Band bottom of an orthorhombic array of quantum dots with space group Pmmm

A particle in the infinite continuum has H = −∇²/(4π²) + V. The cell is spanned by perpendicular vectors of lengths 1, 1.25 and 1.5. With centres in fractional coordinates, V = −0.3 in a ball of radius 0.28 centred at (0, 0, 0); and V = 0 elsewhere. Bound its least energy E₀.

Bounds are rounded outwards (lower ones down, upper ones up), and each term in a sum's upper bound is rounded up. Percentage widths come from the printed numbers.

The balls fill f = (4π/3)×0.28³/1.875 ≈ 0.0490412 of the cell. So ⟨V⟩ ≈ −0.0147124, its variance is σ² ≈ 0.0041973, and −0.3 ≤ E₀ ≤ −0.01471. Wave vectors are listed in the reciprocal basis, so exp(2πi G·r) is periodic for integers G = (h, j, l), and |G|² = h² + 0.64j² + (4/9)l². The ground state is periodic, and every wave but the constant has kinetic energy t = |G|² ≥ 4/9. Temple's bound is ⟨V⟩ − σ²/(4/9 − 0.3 − ⟨V⟩) ≥ −0.0411. Capping all those t at 4/9 lowers H to 4/9 + V minus 4/9 times the projector on the constant. So E is a lower bound if 4/9 + V − E is positive, with harmonic mean at least 4/9. At E = −0.0362 that mean is 1/(0.0490412/(4/9 − 0.2638) + 0.9509588/(4/9 + 0.0362)) ≈ 0.444447.

The Fourier coefficients are V(G) = V f F S, where F = 3(sin x − x cos x)/x³ at x = 2π|G| × radius, and S is the mean of exp(−2πi G·r) over the centres. Let w sum |V(G)|² over a set of equivalent G, so that by Parseval the w total σ². Off the constant, H ≥ t − 0.3, so by the Schur complement any E below 13/90 with Σ w/(t − 0.3 − E) ≤ ⟨V⟩ − E is a lower bound. Try E = −0.01999, with F and w calculated from unrounded values:

G | count | t | x | F | S | w | w/(t − 0.28001) ≤
(0, 0, 1) | 2 | 4/9 | 1.17 | 0.869 | 1 | 0.0003269 | 0.001989
(0, 1, 0) | 2 | 0.64 | 1.41 | 0.815 | 1 | 0.0002878 | 0.000800
(1, 0, 0) | 2 | 1 | 1.76 | 0.723 | 1 | 0.0002262 | 0.000315
(0, 1, 1) | 4 | 244/225 | 1.83 | 0.702 | 1 | 0.0004269 | 0.000531
(1, 0, 1) | 4 | 13/9 | 2.11 | 0.619 | 1 | 0.0003314 | 0.000285
(1, 1, 0) | 4 | 1.64 | 2.25 | 0.576 | 1 | 0.0002875 | 0.000212
(0, 0, 2) | 2 | 16/9 | 2.35 | 0.548 | 1 | 0.000130 | 0.000087
(1, 1, 1) | 8 | 469/225 | 2.54 | 0.487 | 1 | 0.0004106 | 0.000228

The remaining 0.00177, or 42% of σ², has t ≥ 544/225 and adds at most 0.000828. The total, 0.005275, is under ⟨V⟩ − E ≥ 0.005277, so E₀ ≥ −0.01999, which beats −0.0362.

In real space, cut out a ball of radius 0.5 around each dot, with a free (Neumann) wall, which can only lower the energy. These don't overlap, and H ≥ 0 between them. At E = −0.05795 the radial solution sin(qr)/r has q ≈ 3.09124, no node, and u′/u ≈ −0.9399 at r = 0.28. The outer solution, with decay rate 1.51254 and no slope at the wall, has the lower value −0.9401 there. Joined, they make a positive u with Hu ≥ Eu, so E₀ ≥ −0.05795, which is no better than −0.01999.

Now keep all waves below t = Λ, and write [g] for a function's matrix in them. Schur's bound subtracts ([V²] − [V]²)/(Λ − 0.3 − E) from [V]. Capping the kinetic energy at Λ replaces [V] by [1/(Λ + V − E)]⁻¹ − Λ + E, since a positive g is at least [1/g]⁻¹. Either way, E is a lower bound if t plus that matrix has no eigenvalue below E.

waves | Λ | Ritz (upper) | Schur | capped | width/(⟨V⟩ − E₀) | time
1 | 4/9 | −0.014 | −0.038 | −0.037 | 681% | 4 ms
15 | 1.64 | −0.0170 | −0.0196 | −0.0194 | 71% | 5 ms
51 | 3.56 | −0.01793 | −0.01846 | −0.01843 | 15% | 9 ms
151 | 7.20 | −0.01804 | −0.01823 | −0.01822 | 5.3% | 40 ms
405 | 13.8 | −0.018081 | −0.018143 | −0.018143 | 1.8% | 0.3 s
961 | 25.3 | −0.018090 | −0.018118 | −0.018118 | 0.83% | 2.9 s

So −0.018118 ≤ E₀ ≤ −0.018090. The table's percentages take ⟨V⟩ − E₀ as 0.0033776. From 151 waves on, the width falls about as Λ^−1.5. The Ritz state has kinetic energy 0.0041, and 7.4% of its weight in the balls, which fill 4.9%.

Second-order perturbation theory has Σw/t ≈ 0.000736 + 0.000450 + 0.000226 + 0.000394 + 0.000229 + 0.000175 + 0.000073 + 0.000197, plus at most 0.000733. Its energy, in [−0.01793, −0.01719], is provably too high.

At other strengths:

V scaled by | ⟨V⟩ | capped, one wave | E₀ from 405 waves
−1 | 0.01471 | 0.00888 | [0.012326, 0.012361]
0.25 | −0.00368 | −0.00438 | [−0.003863, −0.003859]
1 | −0.01471 | −0.03620 | [−0.018143, −0.018081]
4 | −0.05885 | −0.78872 | [−0.1728, −0.1698]